An interlayer exciton

The carriers' planes are d = 10 apart, so v = 1/√(r² + 100). In excitonic units the relative motion in the continuum plane has H = −½∇² + V, with V = −v. Enclose E, the lowest level with angular momentum m = 0.

Bounds are rounded outwards (lower ones down, upper ones up), and coefficients so as to lower each tangent and raise the parabola. Gaps and percentages come from the printed numbers.

Near 0, v ≈ 0.1 − 0.0005r², and far out v ≈ 1/r − 50/r³. Since V ≥ −1/r, the Coulomb level with no nodes, n = 1/2, gives E ≥ −1²/(2·0.5²) = −2. V is convex in 1/r, so it lies above its tangent at r = 4.3, −0.0776 − 0.06165/r. Hence E ≥ −0.0776 − 0.06165²/(2·0.5²) ≥ −0.0853. V is concave in r², so it lies below the parabola −0.0964 + 0.0002988r² that touches at r = 6.4. Its frequency is ω = √0.0005976, so E ≤ −0.0964 + ω ≤ −0.0719.

The positive function ψ = (r + 11)^(4.29) exp(−0.39r) has
  Hψ/ψ = V − 0.07605 + 1.8681/(r + 11) − 7.05705/(r + 11)².
Interval arithmetic shows that this exceeds −0.0766 everywhere, so by Barta's theorem E does too.
Some values, each from the unrounded v:
r | r·v | V | tangent | parabola | Hψ/ψ
0.2 | 0.0200 | −0.100 | −0.386 | −0.0964 | −0.0655
0.6 | 0.0599 | −0.0998 | −0.180 | −0.0963 | −0.0673
2 | 0.196 | −0.0981 | −0.108 | −0.0952 | −0.0722
3 | 0.287 | −0.0958 | −0.0982 | −0.0937 | −0.0744
5 | 0.447 | −0.0894 | −0.0899 | −0.0889 | −0.0763
6 | 0.514 | −0.0857 | −0.0879 | −0.0856 | −0.0763
9 | 0.669 | −0.0743 | −0.0845 | −0.0722 | −0.0746
20 | 0.894 | −0.0447 | −0.0807 | 0.0231 | −0.0679
30 | 0.949 | −0.0316 | −0.0797 | 0.173 | −0.0663

Temple's E ≥ ⟨H⟩ − variance/(ρ − ⟨H⟩) needs a floor ρ under all but one level of m = 0. The tangent at r = 8.6, with n = 3/2, gives −0.0436 − 0.2773²/(2·1.5²) ≥ −0.0607. Counting nodes in a staircase below V gives ρ = −0.0428. The trial φ = (1 + 0.23r)exp(−0.23r) has Hφ = (0.0529 − 0.0060835r)exp(−0.23r) + Vφ, so ⟨H⟩ ≈ 0.00882 − 0.08273 = −0.07391, the first term being kinetic, with variance 3.34e-5. Subtracting 3.34e-5/0.0311 gives E ≥ −0.0750.

Lehmann's and Ritz's bounds from (1 + αr)exp(−αr), with a geometric sequence of α chosen afresh in each row. The moments (uncertified) are Ritz's, and the variance is that of the mixture with the highest Temple bound. Gaps are relative to the binding at the best upper bound.
functions | first α | ratio | ⟨r⟩ | ⟨v⟩ | variance | lower | upper | gap/binding | seconds, given the α
1 | 0.23 | – | 6.76 | 0.0827 | 3.3e-5 | −0.0750 | −0.0739 | 0.015 | 0.03
2 | 0.28 | 1.5 | 6.30 | 0.0842 | 3.7e-6 | −0.07448 | −0.07436 | 0.0016 | 0.03
3 | 0.33 | 1.3 | 6.15 | 0.0847 | 1.9e-7 | −0.0744265 | −0.0744208 | 7.7e-5 | 0.04
5 | 0.3 | 1.2 | 6.13 | 0.0848 | 1.9e-9 | −0.0744220388 | −0.0744220344 | 5.9e-8 | 0.06

So −0.0744220388 ≤ E ≤ −0.0744220344. Half of the variance comes from r < 6.0 with one function, and from r < 16 with 5. Relative to the binding energy, the earlier lower bounds fall short of the best upper one by 2590% (Coulomb), 15% (tangent) and 2.9% (Barta).

Some low levels:
m, level | tangent | parabola | lower | upper
0, 1 | −0.0853 | −0.0719 | −0.074423 | −0.074422
1, 1 | −0.0607 | −0.0506 | −0.054360 | −0.054359
0, 2 | −0.0607 | −0.0353 | −0.042358 | −0.042357
2, 1 | −0.04252 | −0.0353 | −0.039166 | −0.039165
1, 2 | −0.04252 | −0.0248 | −0.032479 | −0.032478
0, 3 | −0.04252 | −0.01772 | −0.026414 | −0.026411
So 2p lies at least 0.012 below 2s, with which 1/r makes it degenerate. The first two s levels' upper bounds give binding energies in the ratio 1.8, against 9 for 1/r.